Moment hierarchy for the spin-1/2 XY model on the pendant-spin ruby lattice, J = (1, 1, 1)

Spins 1/2 with Pauli matrices X, Y, Z sit on the infinite ruby lattice with one extra site hanging from every site. Its 2D cell has twelve sites (A1 to A6, B1 to B6), and A4(0,1) is A4 shifted by (0,1) cells. Each cell's 18 bonds form three symmetry classes:
class 1, J₁ = 1: A1–A3, A1–A6, A2–A4, A2–A5, A3–A6, A4–A5 (making triangles)
class 2, J₂ = 1: A1–A2, A1–A4(0,1), A2–A3(−1,0), A3–A5(0,1), A4–A6(−1,0), A5–A6 (making hexagons)
class 3, J₃ = 1: A1–B1, A2–B2, A3–B6, A4–B3, A5–B4, A6–B5 (to the pendant sites, making dimers)
H = Σ J (XᵢXⱼ + YᵢYⱼ) counts each bond once. Bound the ground-state energy per site, e.

Bounds and proved ranges are rounded outwards (lower ends down, upper ends up). Gaps and percentages come from the printed numbers.

Let t₁, t₂, t₃ be the means of ⟨XX + YY⟩ over each class. Then e = 0.5 t₁ + 0.5 t₂ + 0.5 t₃. Averaged over spin rotations about z, a bond has ⟨XX⟩ = ⟨YY⟩ = t/2. Squares give a first bound. Products are symmetrized, so that anticommuting strings cancel, and a string outside H is bounded by ±1.
Call A1 site 0 and A3, A6, A2, A4(0,1), B1 sites 1 to 5, with T₁ = X₀X₁+X₀X₂+Y₀Y₁+Y₀Y₂, T₂ = X₀X₃+X₀X₄+Y₀Y₃+Y₀Y₄ and T₃ = X₀X₅+Y₀Y₅. For V = 4.3 + 0.4 T₁ + 0.5 T₂ + T₃,
  0 ≤ V² = 18.49 + 3.44 T₁ + 4.3 T₂ + 8.6 T₃ + 0.16 T₁² + 0.4 T₁T₂ + 0.8 T₁T₃ + 0.25 T₂² + T₂T₃ + T₃².
On average T₁ = 2t₁, T₂ = 2t₂, T₃ = t₃, T₁² ≤ 8 + 2t₁, T₁T₂ ≤ 8, T₁T₃ ≤ 4, T₂² ≤ 12, T₂T₃ ≤ 4 and T₃² ≤ 4, so 7.2 t₁ + 8.6 t₂ + 8.6 t₃ ≥ −37.17.
Multiplying by 5/86 gives e ≥ −2.16105 + R, with the remainder R = 0.0814 t₁ (rounded away from zero). Since t₁ ≥ −2, R ≥ −0.1628. So e ≥ −2.3239.

Any state bounds e from above. These repeat a unit along the given cell vectors, perhaps with commuting or disjoint gates on top, so that interval arithmetic can evaluate them on the infinite lattice.
optimized unit | repeated by | e ≤
24 unentangled spins | (1,0) (1,−2) | −1.1666
24 spins with 36 commuting gates exp(−iθSᶻSᶻ), one a bond, in local axes | (1,0) (1,−2) | −1.3357
two 12-site clusters | (1,0) (1,−2) | −1.3275
two 12-site clusters joined by four 4-site gates | (1,0) (1,−2) | −1.3602

The matrix ⟨P†Q⟩ over any list of operators is positive semidefinite in every state. A ground state averaged over symmetries keeps its energy, so entries can be equated under translations and 12 point operations, and many vanish or coincide by spin symmetries and time reversal. Optimizing over the remaining entries, or moments, is a semidefinite program, whose dual certificate is verified in interval arithmetic. Lists are centred on A1 and B1, with 1 included, and reach is the sum of an operator's sites' distances from the centre, in bonds. For example, with A1, A3, A2, B1 as sites 0 to 3, the matrix's real part includes
P \ Q | X₀ | X₁ | X₂ | iZ₀Y₂ | iZ₀Y₃
X₀ | 1 | (1/2)t₁ | (1/2)t₂ | (1/2)t₂ | (1/2)t₃
X₁ | (1/2)t₁ | 1 | ⟨X₁X₂⟩ | 0 | 0
X₂ | (1/2)t₂ | ⟨X₁X₂⟩ | 1 | −⟨Z₀Z₂⟩ | 0
iZ₀Y₂ | (1/2)t₂ | 0 | −⟨Z₀Z₂⟩ | 1 | ⟨Y₂Y₃⟩
iZ₀Y₃ | (1/2)t₃ | 0 | 0 | ⟨Y₂Y₃⟩ | 1

rung | operators added (how many at each centre) | moments | e ≥ | relative gap to −1.3602 | uncertified t₁, t₂, t₃ | seconds
1 | X, Y, Z to reach 1 (18+6); H's own bond strings to reach 1 (10+2) | 16 | −1.8047 | 33% | −0.78, −1.41, −1.41 | <0.1
2 | X, Y, Z to reach 2 (54+18); H's own bond strings to reach 4 (46+12) | 171 | −1.7395 | 28% | −0.66, −1.41, −1.41 | 0.1
3 | other Pauli strings on bonds to reach 2 (42+7) | 218 | −1.5329 | 13% | −0.55, −1.08, −1.44 | 0.1
4 | products of spins two steps apart to reach 3 (261+36) | 1363 | −1.4983 | 10% | −0.52, −1.03, −1.45 | 2
5 | three-spin products to reach 2 (270+0) | 1363 | −1.4817 | 8.9% | −0.50, −1.02, −1.44 | 3
6 | X, Y, Z to reach 3 (114+54); H's own bond strings to reach 6 (102+46); other Pauli strings on bonds to reach 4 (161+42); three-spin products to reach 3 (648+108) | 4497 | −1.4578 | 7.2% | −0.50, −1.01, −1.41 | 44
Three-spin products live on connected triples.

Starting from rung 5's −1.4817, each group of operators is either dropped or extended by one shell, and the extensions' gains were used to choose rung 6:
operators | e ≥ if dropped | next reach (how many) | moments | e ≥ if extended
X, Y, Z | −1.4822 | 3 (114+54) | 2354 | −1.4724
H's own bond strings | −1.4837 | 5 (94+40) | 1970 | −1.4797
other Pauli strings on bonds | −1.4832 | 3 (140+35) | 2255 | −1.4718
products of spins two steps apart | −1.5073 | not run | – | –
three-spin products | −1.4983 | 3 (648+108) | 2096 | −1.4654
Dropping products of spins two steps apart costs most, 0.0256 or 21% of that rung's gap. Of the extensions that were run, that of three-spin products gains most, 0.0163 or 13% of that rung's gap. Adding other Pauli strings on bonds gained 0.2066 at first, but only 0.0015 of that is lost by dropping them now.

Rung 6 raises the −2.3239 worked out above to −1.4578, with a separate certificate that isn't printed. So −1.4578 ≤ e ≤ −1.3602, which is 0.1936 to 0.2912 below the unentangled state's −1.1666. Diagonalizing 12 sites with periods (1,0) (0,1) gives an uncertified −1.2784, which the upper bound rules out for the infinite lattice. Minimizing and maximizing a mean under rung 5 and e ≤ −1.3602 bounds it too.
symmetry-averaged mean | rung 6, uncertified | best trial state | proved range
t₁ | −0.495 | −0.423 | −0.633 to −0.185
t₂ | −1.008 | −0.914 | −1.283 to −0.486
t₃ | −1.412 | −1.383 | −1.822 to −0.934
XX on A1–B5 (2 steps) | 0.236 | not run | 0.011 to 0.311
XX on A1–A5 (2 steps) | 0.215 | not run | −0.043 to 0.441
XX on A1–B4 (3 steps) | −0.222 | not run | −0.594 to 0.217
XX on A1–B3 (3 steps) | −0.222 | not run | not run
XX on A1–B4(1,0) (4 steps) | 0.440 | not run | not run

At other values of J₃, rung 5 and a state with commuting gates, its repeating unit and angles chosen afresh for each row, give these bounds, beside the rung's uncertified means:
J₃ | e ≥ | e ≤ | relative gap | t₁ | t₂ | t₃ | XX on A1–B5
0.25 | −1.0110 | −0.8983 | 13% | −0.54 | −1.23 | −1.01 | 0.23
0.5 | −1.1498 | −1.0310 | 12% | −0.53 | −1.17 | −1.20 | 0.25
0.75 | −1.3083 | −1.1770 | 11% | −0.52 | −1.10 | −1.33 | 0.25
1.25 | −1.6673 | −1.5066 | 11% | −0.48 | −0.94 | −1.53 | 0.23
1.5 | −1.8637 | −1.6890 | 10% | −0.46 | −0.85 | −1.61 | 0.22
2 | −2.2823 | −2.0864 | 9.4% | −0.40 | −0.70 | −1.73 | 0.20